Intermediate Hamiltonians for a soft-core van der Waals well in two dimensions

In the continuum in two dimensions, H = −∇² + V(r) (ħ = 1, mass ½), with V(r) = −200/(1 + r⁶). Bound the lowest level E with |m| = 1 and with |m| = 2, by splitting off a solvable Coulomb Hamiltonian H₀ and projecting the rest on N functions. Errors, in brackets, are relative to the binding energy.

Bounds are rounded outwards (lower ones down, upper ones up), and the Sturmians' κ and Z in the safe direction. Errors come from the printed numbers.

Write H = H₀ + W with W > 0. By Cauchy–Schwarz, W ≥ Σ|i⟩(B⁻¹)ᵢⱼ⟨j| for any N functions, where Bᵢⱼ = ⟨i|1/W|j⟩. Bazley takes H₀'s lowest eigenstates, so the levels are bounded below by those of an N×N matrix, but capped at the first level of H₀ that is left out. Ritz's upper bound uses ⟨i|W|j⟩ in place of B⁻¹. Integrals and eigenvalues are enclosed in interval arithmetic, and errors are measured from the middle of a validated node count's interval. The tables give that matrix's lowest eigenvalue, the cap, and the resulting bounds.

For |m| = 1, −177.1377 < E < −177.1376, and the next level is between −136.96 and −136.95. The base potential −135/r leaves W = 135/r − 200/(1 + r⁶). H₀'s levels begin −2025, −729 and −18225/49, and its first two reduced radial functions are r^(3/2) e^(−45r) and (1 − 18r)r^(3/2) e^(−27r). In the first, ⟨1/W⟩ ≈ 0.000359347, whose inverse 2782.83 replaces ⟨W⟩ ≈ 3850.00002. For N = 2, with normalized functions, B ≈ [[0.000359347, −0.000152023], [−0.000152023, 0.00129319]] and B⁻¹ ≈ [[2928.47, 344.260], [344.260, 813.752]].
N | matrix's lowest | cap | lower | Ritz | lower, next level
1 | 757.8 | −729 | −729 (312%) | 1826 (1130%) | −729 (432%)
2 | −40.8 | −18225/49 | −372 (110%) | 23 (113%) | −372 (172%)
3 | −156.1 | −225 | −225 (27%) | −135 (24%) | −225 (64%)
4 | −181.89 | −18225/121 | −181.9 (2.7%) | −172.2 (2.8%) | −151 (10%)
6 | −177.318 | −81 | −177.32 (0.10%) | −177.077 (0.034%) | −139.6 (1.9%)
The cap sets the lower bound on E at N = 1, 2 and 3.

The deeper base −190/r, tuned for N = 6, has the levels −36100/9, −1444 and −36100/49. In its lowest state, ⟨1/W⟩ ≈ 0.0001734768, whose inverse 5764.46 replaces ⟨W⟩ ≈ 7822.22. For N = 2, with normalized functions, B ≈ [[0.000173477, −0.0000682666], [−0.0000682666, 0.000564702]] and B⁻¹ ≈ [[6052.38, 731.670], [731.670, 1859.30]].
N | matrix's lowest | cap | lower | Ritz | lower, next level
1 | 1753.3 | −1444 | −1444 (715%) | 3812 (2250%) | −1444 (954%)
2 | 134.5 | −36100/49 | −737 (316%) | 242 (237%) | −737 (438%)
3 | −97.8 | −36100/81 | −446 (152%) | −72 (59%) | −446 (226%)
4 | −158.7 | −36100/121 | −299 (69%) | −149 (16%) | −299 (118%)
6 | −177.1708 | −1444/9 | −177.171 (0.019%) | −177.00 (0.078%) | −161 (18%)
The cap sets the lower bound on E at N = 1, 2, 3 and 4.

Bound Coulomb states are not complete, but the Sturmians Sₙ, which are r^(3/2) e^(−κr) times Laguerre polynomials orthonormal in the weight 1/r, are. With a base −Z/r, they make H₀ + κ² diagonal, with entries 2κ(n + 1.5) − Z for n = 0, 1, …. Projecting W on Sₙ/r then proves E ≥ −κ² if that diagonal plus B⁻¹ is positive, and no omitted entry is negative. Any Z ≥ 128 keeps W positive, and Z is taken about as large as the omitted entries allow. The Ritz column uses its own κ, at which −κ² is its result. For N = 1, κ = 27 and Z = 135 give the entries −54 and 0, and B⁻¹ ≈ 123.533 lifts the first to 70. For N = 2, κ = 19.3 and Z = 135 give the entries −77.1, −38.5 and 0.1. Then B ≈ [[0.00842442, −0.000707663], [−0.000707663, 0.00942137]], and the sum [[42.3562, 8.97266], [8.97266, 68.3156]] has determinant 2800.
N | κ | Z | lower | Sturmian Ritz | time
1 | 27 | 135 | −729 (312%) | −98 (45%) | 0.1 s
2 | 19.3 | 135 | −373 (111%) | −144 (19%) | 0.4 s
3 | 15 | 135 | −225 (27%) | −164 (7.4%) | 0.6 s
4 | 13.324 | 146 | −177.53 (0.22%) | −173.7 (1.9%) | 0.8 s
6 | 13.31006 | 199 | −177.158 (0.011%) | −176.98 (0.089%) | 1.3 s
From below, six Sturmians beat the best result with six bound states.

For |m| = 2, −161.0631 < E < −161.0630, and the next level is between −115.770 and −115.769. With the base −135/r, H₀'s levels begin −729, −18225/49 and −225, and its first two reduced radial functions are r^(5/2) e^(−27r) and (1 − 54r/7)r^(5/2) e^(−135r/7). In the first, ⟨1/W⟩ ≈ 0.001027772, whose inverse 972.978 replaces ⟨W⟩ ≈ 1258.003. For N = 2, with normalized functions, B ≈ [[0.00102777, −0.000481651], [−0.000481651, 0.00326338]] and B⁻¹ ≈ [[1045.28, 154.276], [154.276, 329.201]].
N | matrix's lowest | cap | lower | Ritz | lower, next level
1 | 244.0 | −18225/49 | −372 (131%) | 530 (429%) | −372 (221%)
2 | −99.9 | −225 | −225 (40%) | −52 (68%) | −225 (94%)
3 | −166.65 | −18225/121 | −166.7 (3.5%) | −144 (11%) | −151 (30%)
4 | −162.22 | −18225/169 | −162.3 (0.77%) | −160.59 (0.29%) | −122.9 (6.2%)
6 | −161.381 | −18225/289 | −161.39 (0.20%) | −160.94 (0.076%) | −120.2 (3.8%)
The cap sets the lower bound on E at N = 1 and 2.

The deeper base −180/r, tuned for N = 6, has the levels −1296, −32400/49 and −400. In its lowest state, ⟨1/W⟩ ≈ 0.000520165, whose inverse 1922.47 replaces ⟨W⟩ ≈ 2392.0005. For N = 2, with normalized functions, B ≈ [[0.0005201655, −0.0002066342], [−0.0002066342, 0.001340323]] and B⁻¹ ≈ [[2047.88, 315.717], [315.717, 794.762]].
N | matrix's lowest | cap | lower | Ritz | lower, next level
1 | 626.5 | −32400/49 | −662 (311%) | 1097 (781%) | −662 (472%)
2 | 0.8 | −400 | −400 (148%) | 62 (138%) | −400 (246%)
3 | −125.9 | −32400/121 | −268 (66%) | −105 (35%) | −268 (131%)
4 | −159.28 | −32400/169 | −192 (19%) | −153.2 (4.9%) | −192 (66%)
6 | −161.095003 | −32400/289 | −161.096 (0.020%) | −161.027 (0.022%) | −116.25 (0.42%)
The cap sets the lower bound on E at N = 1, 2, 3 and 4.

With Sturmians, the entries are 2κ(n + 2.5) − Z. For N = 1, κ = 19.3 and Z = 135 give the entries −38.5 and 0.1, and B⁻¹ ≈ 107.683 lifts the first to 69. For N = 2, κ = 15 and Z = 135 give the entries −60, −30 and 0. Then B ≈ [[0.01010673, −0.001868236], [−0.001868236, 0.01283079]], and the sum [[41.6807, 14.8053], [14.8053, 50.0933]] has determinant 1900.
N | κ | Z | lower | Sturmian Ritz | time
1 | 19.3 | 135 | −373 (132%) | −98 (39%) | 0.1 s
2 | 15 | 135 | −225 (40%) | −134 (17%) | 0.4 s
3 | 12.732 | 140 | −162.2 (0.71%) | −153.7 (4.6%) | 0.7 s
4 | 12.7007 | 165 | −161.31 (0.15%) | −160.17 (0.55%) | 0.9 s
6 | 12.69159 | 215 | −161.077 (0.0087%) | −160.91 (0.095%) | 1.5 s
From below, six Sturmians beat the best result with six bound states.